Mean-field theory and entanglement in the XY model in a field on an open chain of three sites

Each site has a spin ½ with Pauli matrices X, Y, Z, and a string is a product of these. Is the lowest energy of a product of single-site states also a lower bound on the lowest eigenvalue E₀?
  (a) H = −3X₁X₂ − 3X₂X₃ + 3Y₁Y₂ + 3Y₂Y₃ − Z₁ − Z₂ − Z₃
  (b) H = X₁X₂ + X₂X₃ + Y₁Y₂ + Y₂Y₃ − Z₁ − Z₂ − Z₃
  (c) H = 3X₁X₂ + 3X₂X₃ + 3Y₁Y₂ + 3Y₂Y₃ − 2Z₁ − 2Z₂ − 2Z₃

Bounds are rounded outwards (lower ones down, upper ones up). Percentages come from the rounded numbers as printed.

(a) Such a product, with Bloch vectors (xᵢ, yᵢ, zᵢ), has the energy E = −3x₁x₂ − 3x₂x₃ + 3y₁y₂ + 3y₂y₃ − z₁ − z₂ − z₃. Each vector has length at most 1, so with one Lagrange multiplier for each site,
  L = 4(x₁² + y₁² + z₁²) + 6(x₂² + y₂² + z₂²) + 4(x₃² + y₃² + z₃²) ≤ 14,
and completing the squares gives
  2E + L + 2/3 = (1/4)(4x₁ − 3x₂)² + (1/4)(−3x₂ + 4x₃)² + (3/2)x₂² + (1/4)(4y₁ + 3y₂)² + (1/4)(3y₂ + 4y₃)² + (3/2)y₂² + (1/4)(4z₁ − 1)² + (1/4)(4z₃ − 1)² + (1/6)(6z₂ − 1)².
So every product of single-site states, and every mixture of them, has E ≥ −(14 + 2/3)/2 = −22/3 ≥ −7.3334.

Now allow entanglement, and take the state (unnormalized, with Z = 1 on ↑):
  7|↑↑↑⟩ + 4|↑↓↓⟩ + 4|↓↓↑⟩ on sites 1, 2 and 3, with ⟨Z₁⟩ = ⟨Z₃⟩ = 49/81, ⟨Z₂⟩ = 17/81, ⟨X₁X₂⟩ = ⟨X₂X₃⟩ = 56/81, ⟨Y₁Y₂⟩ = ⟨Y₂Y₃⟩ = −56/81
This gives ⟨H⟩ = −3·(56/81) − 3·(56/81) + 3·(−56/81) + 3·(−56/81) − 49/81 − 17/81 − 49/81 = −787/81 ≤ −9.7160. That is 32% deeper than the bound on products. So mean-field theory gives no lower bound, and every ground state is entangled.

On any set of mutually anticommuting strings P, Σ⟨P⟩² ≤ 1, because the operator Σ⟨P⟩P has the mean Σ⟨P⟩² and squares to that same number. These inequalities can be added with weights. The weighted sets
  1 × {X₁X₂, Z₁}
  3 × {X₂X₃, Y₁Y₂, Z₂}
  2 × {X₁X₂, Y₂Y₃, Z₂}
  1 × {Y₂Y₃, Z₃}
add up to 3⟨X₁X₂⟩² + 3⟨X₂X₃⟩² + 3⟨Y₁Y₂⟩² + 3⟨Y₂Y₃⟩² + ⟨Z₁⟩² + 5⟨Z₂⟩² + ⟨Z₃⟩² ≤ 7. By Cauchy–Schwarz, with each squared coupling divided by its coefficient in that sum,
  ⟨H⟩² ≤ 7·(9/3 + 9/3 + 9/3 + 9/3 + 1 + 1/5 + 1) = 497/5,
so all states have ⟨H⟩ ≥ −9.9700.

Hence −9.9700 ≤ E₀ ≤ −9.7160, a gap of 2.6% of the trial energy's depth below the spectrum's mean (at 0). Numerically (uncertified) E₀ ≈ −9.7178, so the lower bound has over 99% of the slack.

(b) Here E = x₁x₂ + x₂x₃ + y₁y₂ + y₂y₃ − z₁ − z₂ − z₃. With
  L = 2(x₁² + y₁² + z₁²) + 2(x₂² + y₂² + z₂²) + 2(x₃² + y₃² + z₃²) ≤ 6,
we have
  2E + L + 3/2 = (1/2)(2x₁ + x₂)² + (1/2)(x₂ + 2x₃)² + x₂² + (1/2)(2y₁ + y₂)² + (1/2)(y₂ + 2y₃)² + y₂² + (1/2)(2z₁ − 1)² + (1/2)(2z₂ − 1)² + (1/2)(2z₃ − 1)².
So every product of single-site states has E ≥ −(6 + 3/2)/2 = −15/4 = −3.75.

Now allow entanglement, and take the state:
  2|↑↑↓⟩ − 3|↑↓↑⟩ + 2|↓↑↑⟩ on sites 1, 2 and 3, with ⟨Z₁⟩ = ⟨Z₃⟩ = 9/17, ⟨Z₂⟩ = −1/17, ⟨X₁X₂⟩ = ⟨Y₁Y₂⟩ = ⟨X₂X₃⟩ = ⟨Y₂Y₃⟩ = −12/17
This gives ⟨H⟩ = −12/17 − 12/17 − 12/17 − 12/17 − 9/17 + 1/17 − 9/17 = −65/17 ≤ −3.8235. That is 2.0% deeper than the bound on products, so the ground state is entangled.

The weighted sets
  3 × {X₁X₂, Z₁}
  4 × {X₂X₃, Y₁Y₂, Z₂}
  1 × {X₁X₂, Y₂Y₃, Z₂}
  3 × {Y₂Y₃, Z₃}
add up to 4⟨X₁X₂⟩² + 4⟨X₂X₃⟩² + 4⟨Y₁Y₂⟩² + 4⟨Y₂Y₃⟩² + 3⟨Z₁⟩² + 5⟨Z₂⟩² + 3⟨Z₃⟩² ≤ 11. By Cauchy–Schwarz,
  ⟨H⟩² ≤ 11·(1/4 + 1/4 + 1/4 + 1/4 + 1/3 + 1/5 + 1/3) = 308/15,
so all states have ⟨H⟩ ≥ −4.5314.

Hence −4.5314 ≤ E₀ ≤ −3.8235, a gap of 19% of the trial energy's depth below the spectrum's mean (at 0). Numerically E₀ ≈ −3.8284, so the lower bound has over 99% of the slack.

(c) Here E = 3x₁x₂ + 3x₂x₃ + 3y₁y₂ + 3y₂y₃ − 2z₁ − 2z₂ − 2z₃. With
  L = 4(x₁² + y₁² + z₁²) + 6(x₂² + y₂² + z₂²) + 4(x₃² + y₃² + z₃²) ≤ 14,
we have
  2E + L + 8/3 = (2z₁ − 1)² + (2z₃ − 1)² + (2/3)(3z₂ − 1)² + (1/4)(4x₁ + 3x₂)² + (1/4)(3x₂ + 4x₃)² + (3/2)x₂² + (1/4)(4y₁ + 3y₂)² + (1/4)(3y₂ + 4y₃)² + (3/2)y₂².
So every product of single-site states has E ≥ −(14 + 8/3)/2 = −25/3 ≥ −8.3334.

Now allow entanglement, and take the state:
  2|↑↑↓⟩ − 3|↑↓↑⟩ + 2|↓↑↑⟩ on sites 1, 2 and 3, with ⟨Z₁⟩ = ⟨Z₃⟩ = 9/17, ⟨Z₂⟩ = −1/17, ⟨X₁X₂⟩ = ⟨Y₁Y₂⟩ = ⟨X₂X₃⟩ = ⟨Y₂Y₃⟩ = −12/17
This gives ⟨H⟩ = 3·(−12/17) + 3·(−12/17) + 3·(−12/17) + 3·(−12/17) − 2·(9/17) − 2·(−1/17) − 2·(9/17) = −178/17 ≤ −10.4705. That is 26% deeper than the bound on products, so the ground state is entangled.

The weighted sets
  3 × {X₁X₂, Z₁}
  5 × {X₂X₃, Y₁Y₂, Z₂}
  2 × {X₁X₂, Y₂Y₃, Z₂}
  3 × {Y₂Y₃, Z₃}
add up to 5⟨X₁X₂⟩² + 5⟨X₂X₃⟩² + 5⟨Y₁Y₂⟩² + 5⟨Y₂Y₃⟩² + 3⟨Z₁⟩² + 7⟨Z₂⟩² + 3⟨Z₃⟩² ≤ 13. By Cauchy–Schwarz,
  ⟨H⟩² ≤ 13·(9/5 + 9/5 + 9/5 + 9/5 + 4/3 + 4/7 + 4/3) = 14248/105,
so all states have ⟨H⟩ ≥ −11.6489.

Hence −11.6489 ≤ E₀ ≤ −10.4705, a gap of 11% of the trial energy's depth below the spectrum's mean (at 0). Numerically E₀ ≈ −10.4853, so the lower bound has 99% of the slack.